Cluster expansion of a lattice gas on the square lattice: how to share the energy among clusters

The infinite square lattice consists of the integer points (x, y), with metric R² = x² + y². Each site has an occupation n = 0 or 1, and H = Σ V nᵢnⱼ + Σ W nᵢnⱼnₖ − Σ μ nᵢ, counting each pair once, with couplings labelled by symmetry class. W acts on every image of the right triangle (0,0), (1,0), (0,1) (4 per site).

class | R² | example | pairs per site
1 | 1 | (0,0) to (1,0) | 2
2 | 2 | (0,0) to (1,1) | 2

Bound the ground-state energy per site, E₀, for (V₁, V₂, W, μ) = (4, 3, −1, 3), (6, 1, −1, 17) and (4, 3, −1, 15).

With spatial averages θ = ⟨n⟩, P = ⟨nᵢnⱼ⟩ and T = ⟨nᵢnⱼnₖ⟩, the energy per site is E = 2V₁P₁ + 2V₂P₂ + 4WT − μθ. If a cluster's energy ε averages to E over its symmetry images, then E₀ ≥ min ε. Equal shares divide each coefficient by the number of such terms in the cluster. Optimized shares, from a linear program, move weight between terms that are congruent under the lattice's symmetries. Consistent marginals also allow differences of congruent products that are not in H, which average to zero too. Every bound is checked exactly on all states. The clusters need not be nested, and a site's letter also stands for its value.

sites | cluster | terms in θ, P₁, P₂, T | states up to symmetry
4 | a (0,0), b (1,0), c (0,1), d (1,1) | 4, 4, 2, 4 | 6
6 | a (0,0), b (1,0), c (2,0), d (0,1), e (1,1), f (2,1) | 6, 7, 4, 8 | 24
9 | a (0,0), b (1,0), c (2,0), d (0,1), e (1,1), f (2,1), g (0,2), k (1,2), l (2,2) | 9, 12, 8, 16 | 102
10 | a (−1,0), b (0,0), c (1,0), d (2,0), e (3,0), f (−1,1), g (0,1), k (1,1), l (2,1), m (3,1) | 10, 13, 8, 16 | 288
12 | a (0,−1), b (1,−1), c (−1,0), d (0,0), e (1,0), f (2,0), g (−1,1), k (0,1), l (1,1), m (2,1), o (0,2), p (1,2) | 12, 16, 14, 24 | 570

The 4-site cluster can be checked by hand. The table below lists its states up to symmetry, with their sums of the terms in θ, P₁, P₂, T, and their energies.
For (4, 3, −1, 3), equal shares for (θ, P₁, P₂, T) are (−3/4, 2, 3, −1), which gives ε₁ ≥ −3/4.
For (6, 1, −1, 17), equal shares are (−17/4, 3, 1, −1), which gives ε₂ ≥ −15/2.
For (4, 3, −1, 15), equal shares are (−15/4, 2, 3, −1), which gives ε₃ ≥ −11/2.

abcd | sums of its terms | 4ε₁ | 4ε₂ | 4ε₃
0000 | 0, 0, 0, 0 | 0 | 0 | 0
0001 | 1, 0, 0, 0 | −3 | −17 | −15
0011 | 2, 1, 0, 0 | 2 | −22 | −22
0110 | 2, 0, 1, 0 | 6 | −30 | −18
0111 | 3, 2, 1, 1 | 15 | −27 | −21
1111 | 4, 4, 2, 4 | 28 | −28 | −20

For (4, 3, −1, 3), take particles only at (0,0), with periods (2,0), (0,2) (4-site 2×2 cell). Its moments (θ, P₁, P₂, T) are (1/4, 0, 0, 0), so E₀ ≤ −3/4. The table gives a lowest state of each cluster under equal shares, and its lower bounds. Gaps, in brackets, are relative to the ordering energy (a uniformly random configuration’s energy minus this one’s), 3/2 + 3/4 = 9/4. Consistent marginals gain nothing over optimized shares on these clusters. An entry “same” repeats the bound to its left.

sites | lowest state | equal | optimized
4 | 0001 | −3/4 | same
6 | 000101 | −1 (11%) | −3/4
9 | 101000101 | −4/3 (26%) | −3/4
10 | 0000010101 | −9/10 (6.7%) | −3/4
12 | 011000000110 | −1 (11%) | −3/4

So E₀ = −3/4. On 6 sites equal shares pick 000101, which, averaged over the cluster's symmetries, gives ⟨b⟩ = 0 but ⟨a⟩ = 1/2, although these are congruent.

For (6, 1, −1, 17), take particles only where x + y ≡ 0 mod 2 (2-site √2×√2 cell). Its moments are (1/2, 0, 1/2, 0), so E₀ ≤ −15/2. Gaps, in brackets, are relative to the ordering energy, −11/2 + 15/2 = 2. Consistent marginals gain nothing over optimized shares on these clusters.

sites | lowest state | equal | optimized
4 | 0110 | −15/2 | same
6 | 101101 | −166/21 (20%) | −15/2
9 | 101010101 | −76/9 (47%) | −15/2
10 | 1010111011 | −501/65 (10%) | −15/2
12 | 111001101111 | −221/28 (20%) | −15/2

So E₀ = −15/2. On 6 sites equal shares pick 101101, which gives ⟨ad⟩ = 1 but ⟨ab⟩ = 0.

For (4, 3, −1, 15), take particles only where y ≡ 0 mod 2 (2-site cell). Its moments are (1/2, 1/4, 0, 0), so E₀ ≤ −11/2. Gaps, in brackets, are relative to the ordering energy, −9/2 + 11/2 = 1. Consistent marginals gain nothing over optimized shares on these clusters.

sites | lowest state | equal | optimized
4 | 0011 | −11/2 | same
6 | 101101 | −54/7 (221%) | −11/2
9 | 101101101 | −22/3 (183%) | −11/2
10 | 1010110101 | −93/13 (165%) | −11/2
12 | 111001100111 | −44/7 (79%) | −11/2

So E₀ = −11/2.

The linear programs for the two largest clusters took 0.1 s on 10 sites and 0.2 s on 12 sites.